Ising chain, with J₁, J₃, K and h

An infinite chain has spins σ = ±1. The energy is the sum over i of w = J₁σᵢ₋₁σᵢ + J₃σᵢ₋₃σᵢ + Kσᵢ₋₄σᵢ₋₂σᵢ − hσᵢ. Bound the least energy per site, E₀, over all sequences, for (J₁, J₃, K, h) = (3, 2, −2, 9) and (4, 2, 8, 3).

A sequence is a walk v → v′ on 16 states, the last four symbols, and w(x) is the cost of appending x. For any function u, u(v′) − u(v) telescopes, so E₀ ≥ min [w + u(v′) − u(v)] over all steps. Any cycle's mean cost is an upper bound, and the best u reaches the minimum mean cycle.

For (3, 2, −2, 9), no step is cheaper than appending + to +−+−, so E₀ ≥ −3 − 2 − 2 − 9 = −16. Let fₖ(v) = min [w + fₖ₋₁(v′)], with f₀ = 0, be the least cost of k steps from v.

v | w(+) | w(−) | f₁ | f₂ | f₃ | f₄ | f₅
++++ | −6 | 6 | −6 | −12 | −18 | −24 | −30
+++− | −12 | 12 | −12 | −14 | −26 | −32 | −42
++−+ | −2 | 2 | −2 | −14 | −20 | −30 | −32
++−− | −8 | 8 | −8 | −14 | −20 | −22 | −30
+−++ | −10 | 10 | −10 | −12 | −20 | −24 | −34
+−+− | −16 | 16 | −16 | −22 | −32 | −34 | −42
+−−+ | −6 | 6 | −6 | −12 | −14 | −22 | −26
+−−− | −12 | 12 | −12 | −22 | −28 | −30 | −38
−+++ | −2 | 2 | −2 | −10 | −14 | −24 | −30
−++− | −8 | 8 | −8 | −10 | −22 | −28 | −38
−+−+ | −6 | 6 | −6 | −16 | −18 | −26 | −30
−+−− | −12 | 12 | −12 | −18 | −24 | −26 | −34
−−++ | −6 | 6 | −6 | −8 | −16 | −20 | −30
−−+− | −12 | 12 | −12 | −18 | −28 | −30 | −38
−−−+ | −10 | 10 | −10 | −16 | −18 | −26 | −30
−−−− | −16 | 16 | −16 | −26 | −32 | −34 | −42

Cutting the walk into free pieces of k steps gives E₀ ≥ min fₖ/k = −16, −13, −32/3, −17/2, −42/5. Karp's algorithm finds the cycle (+++−+−), which gives E₀ ≤ −20/3, leaving gaps of 41%, 28%, 18%, 8.1%, 7.6%. Gaps are relative to the full range of the energy per site, from the minimum to the maximum mean cycle, 68/3. Take u = min [fₖ + (20/3)k] over k = 0 to 5. Then no excess Δ = w + u(v′) − u(v) + 20/3 is negative:

v | u | Δ(+) | Δ(−)
++++ | 0 | 2/3 | 4
+++− | −26/3 | 0 | 26
++−+ | −10/3 | 14/3 | 0
++−− | −4/3 | 0 | 22/3
+−++ | −10/3 | 0 | 46/3
+−+− | −12 | 0 | 88/3
+−−+ | 0 | 2/3 | 14/3
+−−− | −26/3 | 0 | 44/3
−+++ | 0 | 14/3 | 0
−++− | −14/3 | 0 | 18
−+−+ | −8/3 | 0 | 10/3
−+−− | −16/3 | 0 | 46/3
−−++ | 0 | 2/3 | 8
−−+− | −8 | 0 | 64/3
−−−+ | −10/3 | 0 | 12
−−−− | −38/3 | 0 | 68/3

Δ vanishes along +−+− → −+−+ → +−++ → −+++ → +++− → ++−+ → +−+−, which repeats (+++−+−), so E₀ = (3K − J₁ − J₃ − h)/3 = −20/3. No other cycle ties. A cheapest fault, …(+++−+−) +− (+++−+−)…, pays 10/3 on −+−+ → +−+−. Now vary h ≥ 0 alone. As E₀ is concave, certificates at the crossings and limits (not shown) prove the whole table.

a ground state | E₀ | range
(+−) | −5 | 0 ≤ h ≤ 4
(+++−+−) | (−11 − h)/3 | 4 ≤ h ≤ 10
(+) | 3 − h | h ≥ 10

For (4, 2, 8, 3), no step is cheaper than appending + to +−−−, so E₀ ≥ −4 − 2 − 8 − 3 = −17.

v | w(+) | w(−) | f₁ | f₂ | f₃ | f₄ | f₅
++++ | 11 | −11 | −11 | −14 | −27 | −36 | −45
+++− | 3 | −3 | −3 | −16 | −25 | −34 | −39
++−+ | −5 | 5 | −5 | −12 | −25 | −30 | −37
++−− | −13 | 13 | −13 | −22 | −31 | −36 | −47
+−++ | 7 | −7 | −7 | −20 | −25 | −32 | −45
+−+− | −1 | 1 | −1 | −12 | −19 | −26 | −43
+−−+ | −9 | 9 | −9 | −18 | −23 | −34 | −37
+−−− | −17 | 17 | −17 | −24 | −41 | −52 | −53
−+++ | −5 | 5 | −5 | −16 | −19 | −32 | −41
−++− | −13 | 13 | −13 | −18 | −25 | −38 | −43
−+−+ | 11 | −11 | −11 | −12 | −23 | −30 | −37
−+−− | 3 | −3 | −3 | −20 | −27 | −44 | −55
−−++ | −9 | 9 | −9 | −14 | −25 | −28 | −41
−−+− | −17 | 17 | −17 | −28 | −29 | −40 | −47
−−−+ | 7 | −7 | −7 | −24 | −35 | −36 | −47
−−−− | −1 | 1 | −1 | −8 | −25 | −36 | −37

So E₀ ≥ min fₖ/k = −17, −14, −41/3, −13, −11. Karp's algorithm finds the cycle (+−+−−−), which gives E₀ ≤ −9, leaving gaps of 40%, 25%, 23%, 20%, 10%. Gaps are relative to the full range, 20. Take u = min [fₖ + 9k] over k = 0 to 5. Then no excess Δ = w + u(v′) − u(v) + 9 is negative:

v | u | Δ(+) | Δ(−)
++++ | −2 | 20 | 0
+++− | 0 | 12 | 2
++−+ | 0 | 2 | 14
++−− | −4 | 0 | 10
+−++ | −2 | 18 | 0
+−+− | 0 | 6 | 0
+−−+ | 0 | 0 | 8
+−−− | −16 | 0 | 42
−+++ | 0 | 2 | 14
−++− | −4 | 0 | 22
−+−+ | −2 | 20 | 0
−+−− | −10 | 22 | 0
−−++ | 0 | 0 | 14
−−+− | −10 | 0 | 26
−−−+ | −8 | 24 | 0
−−−− | 0 | 0 | 10

Δ vanishes along +−−− → −−−+ → −−+− → −+−+ → +−+− → −+−− → +−−−, which repeats (+−+−−−), so E₀ = (h − J₁ − J₃ − 3K)/3 = −9. No other cycle ties. A cheapest fault, …(+−+−−−) +−+−+−−− (+−+−−−)…, pays 6 on +−+− → −+−+. Now vary h ≥ 0 alone.

a ground state | E₀ | range
(+−+−−−) | (h − 30)/3 | 0 ≤ h ≤ 4
(++−) | (−22 − h)/3 | 4 ≤ h ≤ 26
(++++−) | (−2 − 3h)/5 | 26 ≤ h ≤ 36
(+) | 14 − h | h ≥ 36